The saturation field of a Heisenberg magnet on a graph of seven sites and ten bonds

Site i has spin sᵢ and spin vector Sᵢ (ħ = 1). When −BΣᵢ Sᵢᶻ is added, the fully polarized state is a ground state exactly when B ≥ B*. Enclose B* for
  (a) H = S₁·S₂ + S₁·S₃ + S₂·S₃ + S₂·S₄ + S₂·S₅ + S₃·S₅ + S₃·S₆ + S₄·S₅ + S₅·S₆ + S₆·S₇, with spin 1 on sites 1, 3, 4, 5, 6 and 7; 1/2 on site 2
  (b) H = S₁·S₂ + S₁·S₃ + S₂·S₃ + S₂·S₄ + S₂·S₅ + S₃·S₅ + S₃·S₆ + S₄·S₅ + S₅·S₆ + S₆·S₇, with spin 2 on sites 1 and 4; 3/2 on sites 2, 3, 5 and 6; 1 on site 7
  (c) H = 3S₁·S₂ + S₁·S₃ + 2S₂·S₃ + 3S₂·S₄ + 2S₂·S₅ + S₃·S₅ + S₃·S₆ + S₄·S₅ + S₅·S₆ + 3S₆·S₇, with all spins 1/2

Bounds are rounded outwards (lower ones down, upper ones up). Percentages come from the rounded numbers as printed.

(a) Put nᵢ = sᵢ − Sᵢᶻ ≥ 0 and let J be the couplings. Counted from the polarized state, the energy is Σ Jnᵢnⱼ + Σ (B − Σⱼ Jsⱼ)nᵢ plus the transverse exchange. With |A|² = A†A, that exchange is the cross part of W/2, where
  W = (1/4)|S₆⁺ + 4S₇⁺|² + (1/14)|7S₁⁺ + 2S₂⁺ + 2S₃⁺|² + (1/14)|2S₂⁺ + 7S₄⁺ + 2S₅⁺|² + (5/14)|2S₂⁺ + S₃⁺ + S₅⁺|² + (1/28)|4S₃⁺ + 4S₅⁺ + 7S₆⁺|² + (1/56)|4S₃⁺ + S₅⁺|² + (15/56)|S₅⁺|².
The rest of W is Σ κᵢSᵢ⁻Sᵢ⁺, and Sᵢ⁻Sᵢ⁺ = nᵢ(2sᵢ + 1 − nᵢ) ≤ 2sᵢnᵢ. Both W and Σ Jnᵢnⱼ are nonnegative and can be dropped. So no number of flips lowers the energy once B ≥ Σⱼ Jsⱼ + κᵢsᵢ at every site:
site | Σⱼ Jsⱼ | κᵢ | field
1 | 3/2 | 7/2 | 5
2 | 4 | 2/7 + 2/7 + 10/7 = 2 | 5
3 | 7/2 | 2/7 + 5/14 + 4/7 + 2/7 = 3/2 | 5
4 | 3/2 | 7/2 | 5
5 | 7/2 | 2/7 + 5/14 + 4/7 + 1/56 + 15/56 = 3/2 | 5
6 | 3 | 1/4 + 7/4 = 2 | 5
7 | 1 | 4 | 5
So B* ≤ 5.

One magnon, made by Σ uᵢSᵢ⁻, lowers the energy if B < Σ Jsᵢsⱼ(uᵢ − uⱼ)²/Σ sᵢuᵢ². With u = (0, 7, −3, 0, −3, 4, −1),
  B* ≥ [3·7² + 2·3² + 10² + 5²]/[(1/2)·7² + 2·3² + 4² + 1²] = 580/119 ≥ 4.8739.

Hence 4.8739 ≤ B* ≤ 5, a gap of 2.6% of the lower bound. Numerically (uncertified) B* ≈ 4.8792, so the upper bound has 96% of the slack.

(b) Now
  W = (1/30)|2S₆⁺ + 15S₇⁺|² + (1/3)|3S₁⁺ + S₂⁺ + S₃⁺|² + (1/3)|S₂⁺ + 3S₄⁺ + S₅⁺|² + (2/3)|S₂⁺ + S₃⁺ + S₅⁺|² + (1/6)|2S₃⁺ + S₅⁺ + 3S₆⁺|² + (1/2)|S₅⁺ + S₆⁺|² + (6/5)|S₆⁺|².
It is enough that B reach these fields:
site | Σⱼ Jsⱼ | κᵢ | field
1 | 3 | 3 | 9
2 | 7 | 1/3 + 1/3 + 2/3 = 4/3 | 9
3 | 13/2 | 1/3 + 2/3 + 2/3 = 5/3 | 9
4 | 3 | 3 | 9
5 | 13/2 | 1/3 + 2/3 + 1/6 + 1/2 = 5/3 | 9
6 | 4 | 2/15 + 3/2 + 1/2 + 6/5 = 10/3 | 9
7 | 3/2 | 15/2 | 9
So B* ≤ 9.

With u = (−1, 7, −3, −1, −3, 2, 0),
  B* ≥ [6·8² + (15/2)·2² + (9/2)·10² + (9/2)·5²]/[4·1² + (3/2)·7² + 3·3² + (3/2)·2²] = 1953/221 ≥ 8.8371.

Hence 8.8371 ≤ B* ≤ 9, a gap of 1.8% of the lower bound. Numerically B* ≈ 8.8490, so the upper bound has 93% of the slack.

(c) Now
  W = (1/10)|3S₆⁺ + 10S₇⁺|² + (1/9)|9S₁⁺ + 3S₂⁺ + S₃⁺|² + (1/9)|3S₂⁺ + 9S₄⁺ + S₅⁺|² + (1/9)|3S₂⁺ + 5S₃⁺ + 5S₅⁺|² + (1/414)|46S₃⁺ − 16S₅⁺ + 9S₆⁺|² + (31/690)|10S₅⁺ + 3S₆⁺|² + (13/2)|S₆⁺|².
It is enough that B reach these fields:
site | Σⱼ Jsⱼ | κᵢ | field
1 | 2 | 9 | 13/2
2 | 5 | 1 + 1 + 1 = 3 | 13/2
3 | 5/2 | 1/9 + 25/9 + 46/9 = 8 | 13/2
4 | 2 | 9 | 13/2
5 | 5/2 | 1/9 + 25/9 + 128/207 + 310/69 = 8 | 13/2
6 | 5/2 | 9/10 + 9/46 + 93/230 + 13/2 = 8 | 13/2
7 | 3/2 | 10 | 13/2
So B* ≤ 13/2.

With u = (−2, 6, −1, −2, −1, 0, 0),
  B* ≥ [(3/2)·8² + 1² + 7²]/[2² + (1/2)·6² + 1²] = 146/23 ≥ 6.3478.

Hence 6.3478 ≤ B* ≤ 6.5, a gap of 2.4% of the lower bound. Numerically B* ≈ 6.3616, so the upper bound has 91% of the slack.